Which of P, Q, G, T1 and T2 are needed: 4 electrons in 6 orbitals of AlB at 3.55 Å

AlB, with its nuclei 3.55 Å apart along z. We keep 4 electrons in 6 atom-centred combinations of RHF/cc-pVDZ orbitals, and freeze the other 14. They are 1 = s(B), 2 = px(Al), 3 = px(B), 4 = py(B), 5 = pz(B), 6 = pz(Al).

H = Σ h_pq E_pq + ½ Σ (pq|rs)(E_pq E_rs − δ_qr E_ps), where E_pq = a_p†a_q + b_p†b_q, and a and b annihilate up and down electrons. Our bounds are for this finite model, defined by these rounded integrals, with h_pq = h_qp, (pq|rs) = (qp|rs) = (rs|pq) and all others zero. All energies are in millihartree.
h11 = −1499, h22 = −635, h33 = −1214, h44 = −1267, h55 = −1275, h66 = −670, h15 = 24, h16 = −56, h23 = 7, h56 = 34
(11|11) = 464, (11|22) = 146, (11|33) = 426, (11|44) = 456, (11|55) = 460, (11|66) = 160, (22|22) = 291, (22|33) = 145, (22|44) = 142, (22|55) = 149, (22|66) = 271, (33|33) = 423, (33|44) = 404, (33|55) = 408, (33|66) = 156, (44|44) = 482, (44|55) = 436, (44|66) = 155, (55|55) = 491, (55|66) = 165, (66|66) = 318
(12|12) = 1, (13|13) = 89, (14|14) = 96, (15|15) = 96, (16|16) = 2, (23|23) = 2, (25|25) = 1, (26|26) = 18, (34|34) = 23, (35|35) = 23, (36|36) = 1, (45|45) = 25, (46|46) = 1, (56|56) = 2
(11|15) = −5, (11|16) = 7, (11|23) = −12, (11|56) = 6, (22|15) = −21, (22|16) = −7, (22|23) = −7, (22|56) = −1, (33|15) = −4, (33|16) = 6, (33|23) = −10, (33|56) = 5, (44|15) = −3, (44|16) = 6, (44|23) = −11, (44|56) = 6, (55|15) = −1, (55|16) = 8, (55|23) = −11, (55|56) = 7, (66|15) = −28, (66|16) = −8, (66|23) = −6, (66|56) = −2
(12|13) = −4, (12|26) = −1, (12|35) = −1, (13|25) = −2, (13|26) = 4, (13|35) = −1, (13|36) = 3, (14|46) = 2, (15|16) = 2, (15|23) = −2, (15|56) = 6, (16|23) = 1, (16|56) = −1, (23|56) = −1, (24|34) = −1, (25|35) = −1, (26|35) = −2, (26|36) = 1

We want the energy E of the lowest singlet to within 2. In which order should the standard conditions be added, and which make others redundant? The variational 2-RDM (two-electron reduced density matrix) lower bound, or bootstrap, is a semidefinite program. Its unknowns are the one- and two-body moments (expectation values), and it minimizes ⟨H⟩ under conditions that the true state meets. The moments that it finds, the minimizer, need not be those of any state. They can be taken real, and averaged over spin rotations and the changes of orbitals' signs that leave H unchanged. They obey the sum rules ⟨N⟩ = 4, ⟨E_pq N⟩ = 4⟨E_pq⟩ and ⟨S²⟩ = 0, with ⟨b_p†a_q S₊⟩ = 0 since S₊ = Σ a_p†b_p annihilates a singlet. The usual conditions are ⟨O†O⟩ ≥ 0 for every O that removes two electrons (the P condition), adds two (Q) or moves one (G), and each splits into a singlet and a triplet block by the spin of O. We start with Q alone. We leave aside doublet T2, which is by far the largest block. At each step we try several further conditions, and keep the cheapest that meets the target, or else the cheapest that gains at least half as much as the best.

For orbital 1, say, α1 = a1†a1, β1 = b1†b1, α1′ = 1 − α1, n1 = E11, m1 = 2 − n1, q1 = n1 − 1, S1 is its spin, and z1, s1 and d1 project on zero, single and double occupation. A configuration lists the number of electrons in each orbital. The upper bound comes from a trial state, here the lowest singlet eigenvector, at −3243.956. Its main configurations, with their weights rounded down, are 200011 76.0%, 200020 6.3%, 211000 6.0%, 200002 4.1%, 000211 2.2%, 002011 1.9%. Numbers are computed in floating point unless they are called proved. Proved bounds are rounded outwards. Unproved energies and gains can be off by 1 in their last digit, as we round them so that they add up. Working uses the printed numbers, an expectation value given without working uses the unrounded moments, and a 0 may be a small number rounded.

Step 1. Q alone gives −5623.433, which leaves a gap of 2379.477. We show a few of the moments, rounded, in units of 10⁻³. We mostly pick ones that differ a lot from the trial state's, or that a test below depends on.
moment | meaning | trial state | minimizer
q6 | excess electrons in pz(Al) | −81 | −2979
s6 | pz(Al) singly occupied | 811 | 3956
n2q6 | electrons in px(Al) times excess electrons in pz(Al) | −68 | −5961
q5q6 | excess electrons in pz(B) times excess electrons in pz(Al) | −44 | 18658
S5·S6 | spin correlation of pz(B) and pz(Al) | −602 | −2706
E51 | an electron from s(B) to pz(B) | 95 | −1155
E61 | an electron from s(B) to pz(Al) | 134 | 254
Against the trial state, the minimizer changes the terms of H that move no electrons by −2214.63. Among the others, it saves most on moving an electron from s(B) to pz(B) (−230.84).

To find the numbered tests, we scan thousands of simple inequalities at the minimizer, and pick a few that it breaks, favouring short ones with a large estimated gain.

(1) This tests the spins and occupations of px(Al) and pz(Al) with the P operators u = a2b6 and v = b2a6.
⟨u†u⟩ = ⟨α2β6⟩ = ⟨¼ n2 + ¼ n2q6 − ⅓ S2·S6⟩ = ¼(1997) + ¼(−5961) − ⅓(0) = −991, which is already impossible
⟨v†v⟩ = ⟨β2α6⟩ = ⟨¼ n2 + ¼ n2q6 − ⅓ S2·S6⟩ = ¼(1997) + ¼(−5961) − ⅓(0) = −991, which is already impossible
⟨u†v⟩ = ⟨−a2†b6†b2a6⟩ = ⟨⅔ S2·S6⟩ = ⅔(0) = 0
For O = u + v, ⟨O†O⟩ = −991 + (−991) + 2(0) = −1982, which is impossible. The trial state gives 0.8.

(2) This tests the spins and occupations of pz(B) and pz(Al) with the G operators u = α5 and v = β6.
⟨u†u⟩ = ⟨α5⟩ = ⟨½ + ½ q5⟩ = 500 + ½(−2627) = −813.5, which is already impossible
⟨v†v⟩ = ⟨β6⟩ = ⟨½ + ½ q6⟩ = 500 + ½(−2979) = −989.5, which is already impossible
⟨u†v⟩ = ⟨α5β6⟩ = ⟨¼ + ¼ q5 + ¼ q6 + ¼ q5q6 − ⅓ S5·S6⟩ = 250 + ¼(−2627) + ¼(−2979) + ¼(18658) − ⅓(−2706) = 4415
For O = u − v, ⟨O†O⟩ = −813.5 + (−989.5) − 2(4415) = −10633, which is impossible. The trial state gives 121.

Erdahl's T1 condition is ⟨O†O + OO†⟩ ≥ 0 for any sum O of products of three annihilators. The three-body terms cancel. T2 is like T1, but for products of a creator followed by two annihilators. Doublet or quartet limits O to that spin.
A condition's cost is its number of Lagrange multipliers: one for an equation or inequality, and r(r + 1)/2 for each spin block with r rows, which makes 2034 for P, Q and G. Its least eigenvalue is that of its matrix at the current minimizer, in the moments' units, with a row for each distinct product of operators. Its gain is the rise in the bound when we add it and solve again.
condition | cost | least eigenvalue | gain
singlet P | 231 | −2997 | 1444.977
triplet P | 120 | −1000 | 1161.597
singlet G | 666 | −11990 | 2303.474
triplet G | 666 | −5995 | 1587.592
doublet T1 | 2485 | −2998 | 1994.785
quartet T1 | 210 | −1000 | 1161.243
quartet T2 | 4095 | −5995 | 2235.529
We keep triplet P, and the gap falls to 1217.880.

Step 2.
moment | meaning | trial state | minimizer
d2 | px(Al) doubly occupied | 2 | −998
n2q6 | electrons in px(Al) times excess electrons in pz(Al) | −68 | −991
S2·S4 | spin correlation of px(Al) and py(B) | 0 | −2996
S5·S6 | spin correlation of pz(B) and pz(Al) | −602 | −2787
E51 | an electron from s(B) to pz(B) | 95 | −481

(3) X = −n2 − q6, or 1 less the electrons in px(Al) and pz(Al), takes integer values, so X² ≥ X.
⟨X⟩ = ⟨−n2 − q6⟩ = −2 − (−980) = 978
⟨X²⟩ = ⟨1 + n2 + 2 d2 − s6 + 2 n2q6⟩ = 1000 + 2 + 2(−998) − 1973 + 2(−991) = −4949
⟨½X(X − 1)⟩ = ½(−4949) − ½(978) = −2963.5, which is impossible. The trial state gives 57.

(4) This tests a diagonal element of T1 on px(Al) and pz(Al), with u = a2b2a6, writing (u,v) for ⟨u†v + vu†⟩.
(u,u) = ⟨α2β2α6 + α2′β2′α6′⟩ = ⟨½ − ½ n2 − ½ q6 + d2 + ½ n2q6⟩ = 500 − ½(2) − ½(−980) + (−998) + ½(−991) = −504.5, which is impossible. The trial state gives 474.

condition | cost | least eigenvalue | gain
singlet P | 231 | −1000 | 1105.752
singlet G | 666 | −2999 | 1158.961
triplet G | 666 | −2000 | 703.359
doublet T1 | 2485 | −1000 | 933.835
quartet T1 | 210 | 0 | 0.000
quartet T2 | 4095 | −2000 | 1104.009
The last addition has cut the gain of quartet T1 from 1161.243 to 0.000. We keep singlet P, and the gap falls to 112.128.

Step 3.
moment | meaning | trial state | minimizer
q5 | excess electrons in pz(B) | −38 | −565
n2q6 | electrons in px(Al) times excess electrons in pz(Al) | −68 | −450
S1·S4 | spin correlation of s(B) and py(B) | 0 | 112
S5·S6 | spin correlation of pz(B) and pz(Al) | −602 | −172
E51² | a pair from s(B) to pz(B) | −21 | −499

(5) This tests the spins and occupations of s(B), py(B) and pz(B) with the T1 operators u = a1b4a5 and v = b1a4a5.
(u,u) = ⟨α1β4α5 + α1′β4′α5′⟩ = ⟨¼ m1 + ¼ n4 − ¼ m1n4 − ¼ m1q5 + ¼ n4q5 − ⅓ S1·S4 + ⅓ S1·S5 − ⅓ S4·S5⟩ = ¼(414) + ¼(383) − ¼(302) − ¼(305) + ¼(−324) − ⅓(112) + ⅓(−1) − ⅓(11) ≈ −75, which is already impossible
(v,v) = ⟨β1α4α5 + β1′α4′α5′⟩ = ⟨¼ m1 + ¼ n4 − ¼ m1n4 − ¼ m1q5 + ¼ n4q5 − ⅓ S1·S4 − ⅓ S1·S5 + ⅓ S4·S5⟩ = ¼(414) + ¼(383) − ¼(302) − ¼(305) + ¼(−324) − ⅓(112) − ⅓(−1) + ⅓(11) ≈ −67, which is already impossible
(u,v) = ⟨−a1†b4†b1a4⟩ = ⟨⅔ S1·S4⟩ = ⅔(112) ≈ 75
For O = u − v, (O,O) = −75 + (−67) − 2(75) = −292, which is impossible. The trial state gives 28.3.

(6) X = α1′ + α2 + β2 + α6 + β6 − β1′ − 1 takes integer values, so X(X − 1) ≥ 0.
⟨½X(X − 1)⟩ = ⟨1 − α1′ + 2 β1′ − α2 − β2 − α6 − β6 − α1′β1′ + α1′α2 − β1′α2 + α1′β2 − β1′β2 + α1′α6 − β1′α6 + α1′β6 − β1′β6 + α2β2 + α2α6 + β2α6 + α2β6 + β2β6 + α6β6⟩ = 1000 − 207 + 2(207) − 225 − 225 − 387 − 387 − 257 + 27 − 64 + 64 − 27 + 143 − 4 + 4 − 143 + 0 + 0 + 0 + 0 + 0 + 4 = −270, which is impossible. The trial state gives 79.

condition | cost | least eigenvalue | gain
singlet G | 666 | −403 | 88.358
triplet G | 666 | −192 | 28.047
doublet T1 | 2485 | −175 | 71.300
quartet T1 | 210 | 0.02 | 0.000
quartet T2 | 4095 | −370 | 90.921
We keep singlet G, and the gap falls to 23.770.

Step 4.
moment | meaning | trial state | minimizer
n2 | electrons in px(Al) | 69 | 352
q5 | excess electrons in pz(B) | −38 | −300
z1 | s(B) empty | 51 | 144
E61 | an electron from s(B) to pz(Al) | 134 | 152
E51² | a pair from s(B) to pz(B) | −21 | −258
Against the trial state, the minimizer changes the terms of H that move no electrons by +8.23. Among the others, it saves most on moving a pair from s(B) to pz(B) (−22.78), then a pair from s(B) to px(B) (−11.47), then a pair from s(B) to py(B) (−9.58).

(7) This tests the amplitude for moving an electron from s(B) to pz(Al) with the G operators u = b1†a1 and v = b6†a1.
⟨u†u⟩ = ⟨α1β1′⟩ = ⟨½ m1 − z1⟩ = ½(209) − 144 = −39.5, which is already impossible
⟨v†v⟩ = ⟨α1β6′⟩ = ⟨½ − ¼ m1 − ½ q6 + ¼ m1q6 + ⅓ S1·S6⟩ = 500 − ¼(209) − ½(−334) + ¼(−91) + ⅓(8) ≈ 595
⟨u†v⟩ = ⟨−b6†b1 + b6†b1α1′⟩ = ⟨−½ E61 + ½ E61m1⟩ = −½(152) + ½(−6) = −79
For O = 6u + v, ⟨O†O⟩ = 36(−39.5) + 595 + 12(−79) = −1775, which is impossible. The trial state gives 59.

(8) This tests a diagonal element of T2 on s(B) and py(B), with u = b1†a1b4.
(u,u) = ⟨α1β1′β4 + α1′β1β4′⟩ = ⟨½ m1 − z1 − ⅔ S1·S4⟩ = ½(209) − 144 − ⅔(21) = −53.5, which is impossible. The trial state gives 9.4.

condition | cost | least eigenvalue | gain
triplet G | 666 | −60 | 12.825
doublet T1 | 2485 | −42 | 7.520
quartet T1 | 210 | 8.2 | 0.000
quartet T2 | 4095 | −61 | 19.817
We keep triplet G, and the gap falls to 10.945.

Step 5. The unit is now 10⁻⁴.
moment | meaning | trial state | minimizer
n2 | electrons in px(Al) | 689 | 4059
q5 | excess electrons in pz(B) | −381 | −3249
z1 | s(B) empty | 512 | 842
S1·S6 | spin correlation of s(B) and pz(Al) | −60 | −442
E51² | a pair from s(B) to pz(B) | −207 | −1778

(9) This tests the spins and occupations of s(B), px(Al) and pz(Al) with the T2 operators u = b1†a1a6, v = b2†a2a6 and w = b5†a1a5.
(u,u) = ⟨α1β1′α6 + α1′β1α6′⟩ = ⟨½ m1 − z1 + ⅔ S1·S6⟩ = ½(2068) − 842 + ⅔(−442) ≈ −103, which is already impossible
(v,v) = ⟨α2β2′α6 + α2′β2α6′⟩ = ⟨½ n2 − d2 + ⅔ S2·S6⟩ = ½(4059) − 16 + ⅔(114) = 2089.5
(w,w) = ⟨α1α5β5′ + α1′α5′β5⟩ = ⟨½ s5 + ⅔ S1·S5⟩ = ½(5516) + ⅔(155) ≈ 2861
(u,v) = ⟨−a1†b2†b1a2⟩ = ⟨⅔ S1·S2⟩ = ⅔(−276) = −184
(u,w) = ⟨−a6†b5†b1a5⟩ = ⟨−⅙ E61 − ⅙ E61q5 − ⅓ E51E65⟩ = −⅙(2037) − ⅙(−556) − ⅓(−1470) ≈ 243
(v,w) = 0
For O = 10u + v − w, (O,O) = 100(−103) + 2089.5 + 2861 + 20(−184) − 20(243) − 2(0) = −13889.5, which is impossible. The trial state gives 1001.

condition | cost | least eigenvalue | gain
doublet T1 | 2485 | −208 | 1.087
quartet T1 | 210 | 110 | 0.000
quartet T2 | 4095 | −323 | 7.002
We keep quartet T2, and the gap falls to 3.943.

We stop here, at our limit of five steps.

The bound falls short of the target.

T2′ extends T2 by letting each of its two squares add its own single annihilators, on any of the same orbitals, to O.
We are left with singlet Q, triplet Q, triplet P, singlet P, singlet G, triplet G and quartet T2, which cost 6129 and leave 3.943. For comparison, P, Q and G leave 10.945, and all nine blocks leave 3.937. Adding all of T2′ to those, at a cost of 30201, would leave 0.395.

For the conditions that we kept, the Lagrange multipliers write H as a constant plus terms with nonnegative expectation values (a sum-of-squares certificate, too long to print). Rounding them and the trial state, checking in exact arithmetic and rounding the result outwards proves −3247.899 ≤ E ≤ −3243.955.
Evaluating the certificate in the trial state shows where the remaining gap is, rounded so as to add up: 1.804 in singlet Q, 0.374 in triplet P, 0.397 in singlet P, 0.416 in singlet G, 0.047 in triplet G and 0.905 in quartet T2. The other condition has under 0.001.